Casimir bounds for spins 5/2 on an octagonal prism

All 16 sites have spin s = 5/2. H = Σ J Sᵢ·Sⱼ over 24 bonds:
J = 2 on 1–9, 2–10, 3–11, 4–12, 5–13, 6–14, 7–15, 8–16
J = 1 on 1–2, 1–8, 2–3, 3–4, 4–5, 5–6, 6–7, 7–8, 9–10, 9–16, 10–11, 11–12, 12–13, 13–14, 14–15, 15–16
Bound E₀, the lowest of its 2.8×10¹² energies, by splitting H into solvable pieces.

Bounds, including those in the coupled state's steps, are rounded outwards (lower ones down, upper ones up). Gaps, the slack and its shares come from the printed numbers.

If H is a sum of pieces, E₀ is at least the sum of their lowest eigenvalues. S(A) sums the spins on the sites A, so S(A)² = Σ s(s+1) + 2Σ Sᵢ·Sⱼ. Two such spins of sizes a and b, coupled to c (written a ⊗ b → c), have S(A)·S(B) = [c(c+1) − a(a+1) − b(b+1)]/2. Images are under the 32 symmetries generated by (2 8)(3 7)(4 6)(10 16)(11 15)(12 14), (1 2 3 4 5 6 7 8)(9 10 11 12 13 14 15 16) and (1 9)(2 10)(3 11)(4 12)(5 13)(6 14)(7 15)(8 16).

Minimizing each bond, E₀ ≥ −16×(5/2)×(5/2 + 1) − 8×2×(5/2)×(5/2 + 1) = −280. That would need S₁·S(2,8,9) = −3×8.75 = −26.25, below its minimum −21.25.

A star is a site with some of its neighbours. A linear program shares the couplings among stars:
  0.5 S₁·S(2,9) ≥ −0.5×(5/2)×(5 + 1) = −7.5 [32 images]
Pairs in several pieces get their full J: 2×0.5 = 1 on 1–2; 4×0.5 = 2 on 1–9 (and pairs equivalent by symmetry). So E₀ ≥ −32×7.5 = −240. Bicliques such as S(1,10)·S(2,9) gain nothing.

Any state's mean energy bounds E₀ from above. A collinear state with 2, 4, 6, 8, 9, 11, 13, 15 down satisfies every bond and gives −8×12.5 − 16×6.25 = −200. In a coupled state Sᵢ acts as gᵢS(A) (projection theorem), with g = 1 at first. Joining A to B adds the energy K times the product S(A)·S(B), where K = Σ J gᵢgⱼ over the bonds between them:
  Align S(2,4,11) to 15/2: g = 1/3.
  Align S(5,12,14) to 15/2: g = 1/3.
  S(5,12,14) with S₁₃, 15/2 ⊗ 5/2 → 5: product (30 − 63.75 − 8.75)/2 = −21.25, K = 2×(1/3) + 2×1×(1/3) = 4/3, energy −85/3; g scales by (63.75 − 21.25)/30 = 17/12 and −5/12.
  S(2,4,11) with S₃, 15/2 ⊗ 5/2 → 5: product (30 − 63.75 − 8.75)/2 = −21.25, K = 2×1×(1/3) + 2×(1/3) = 4/3, energy −85/3; g scales by (63.75 − 21.25)/30 = 17/12 and −5/12.
  S(5,12,13,14) with S₇, 5 ⊗ 5/2 → 15/2: product (63.75 − 30 − 8.75)/2 = 12.5, K = 0, energy 0; g scales by (30 + 12.5)/63.75 = 2/3 and 1/3.
  S(5,7,12,13,14) with S₆, 15/2 ⊗ 5/2 → 5: product (30 − 63.75 − 8.75)/2 = −21.25, K = 1×(17/54) + 1×(1/3) + 2×(17/54) = 23/18, energy −1955/72; g scales by (63.75 − 21.25)/30 = 17/12 and −5/12.
  S(2,3,4,11) with S₉, 5 ⊗ 5/2 → 15/2: product (63.75 − 30 − 8.75)/2 = 12.5, K = 0, energy 0; g scales by (30 + 12.5)/63.75 = 2/3 and 1/3.
  S(5,6,7,12,13,14) with S₁₆, 5 ⊗ 5/2 → 15/2: product (63.75 − 30 − 8.75)/2 = 12.5, K = 0, energy 0; g scales by (30 + 12.5)/63.75 = 2/3 and 1/3.
  S(5,6,7,12,13,14,16) with S₁₅, 15/2 ⊗ 5/2 → 5: product (30 − 63.75 − 8.75)/2 = −21.25, K = 2×(17/54) + 1×(289/972) + 1×(1/3) = 1225/972, energy < −26.781; g scales by (63.75 − 21.25)/30 = 17/12 and −5/12.
  S₁ with S(5,6,7,12…16), 5/2 ⊗ 5 → 15/2: product (63.75 − 8.75 − 30)/2 = 12.5, K = 0, energy 0; g scales by (8.75 + 12.5)/63.75 = 1/3 and 2/3.
  S(2,3,4,9,11) with S₁₀, 15/2 ⊗ 5/2 → 5: product (30 − 63.75 − 8.75)/2 = −21.25, K = 2×(17/54) + 1×(1/3) + 1×(17/54) = 23/18, energy −1955/72; g scales by (63.75 − 21.25)/30 = 17/12 and −5/12.
  S(2,3,4,9,10,11) with S₈, 5 ⊗ 5/2 → 15/2: product (63.75 − 30 − 8.75)/2 = 12.5, K = 0, energy 0; g scales by (30 + 12.5)/63.75 = 2/3 and 1/3.
  S(1,5,6,7,12…16) with S(2,3,4,8,9,10,11), 15/2 ⊗ 15/2 → 0: product (0 − 63.75 − 63.75)/2 = −63.75, K > 1.16215, energy < −74.087.
So E₀ ≤ −2×85/3 − 2×1955/72 − 26.781 − 74.087 < −211.84, with S = 0.

method | certified E₀ | relative gap to −223.24
24 bonds | ≥ −280.00 | 25%
+ 64 stars | ≥ −240.00 | 7.5%
+ 8 bicliques | ≥ −240.00 | 7.5%
+ mixtures of S(A)², S(B)², S(A)·S(B) on pairs, ≤ 6 connected sites, stars or bicliques (0.1 s) | ≥ −240.00 | 7.5%
SDP, ⟨O†O⟩ ≥ 0 for O linear in the spins (9 moments, <0.1 s) | ≥ −280.01 | 25%
SDP, O quadratic (296 moments, 0.6 s) | ≥ −223.74 | 0.22%
collinear | ≤ −200.00 | 10%
coupled | ≤ −211.84 | 5.1%
matrix-product state (80 multiplets kept, S = 0, 3 s) | ≤ −223.24 | 0

Uncertified ⟨Sᵢ·Sⱼ⟩, averaged over images, in the matrix-product state (coupled state in brackets): −6.50 (−6.62) on 1–2, −7.46 (−6.62) on 1–9. The last split's slack, −223.24 + 240 = 16.76, divides among its pieces by how far their means in that state (from unrounded correlations) exceed their minima:
piece | mean | minimum | share with images
0.5 S₁·S(2,9) | −6.976 | −7.5 | 100%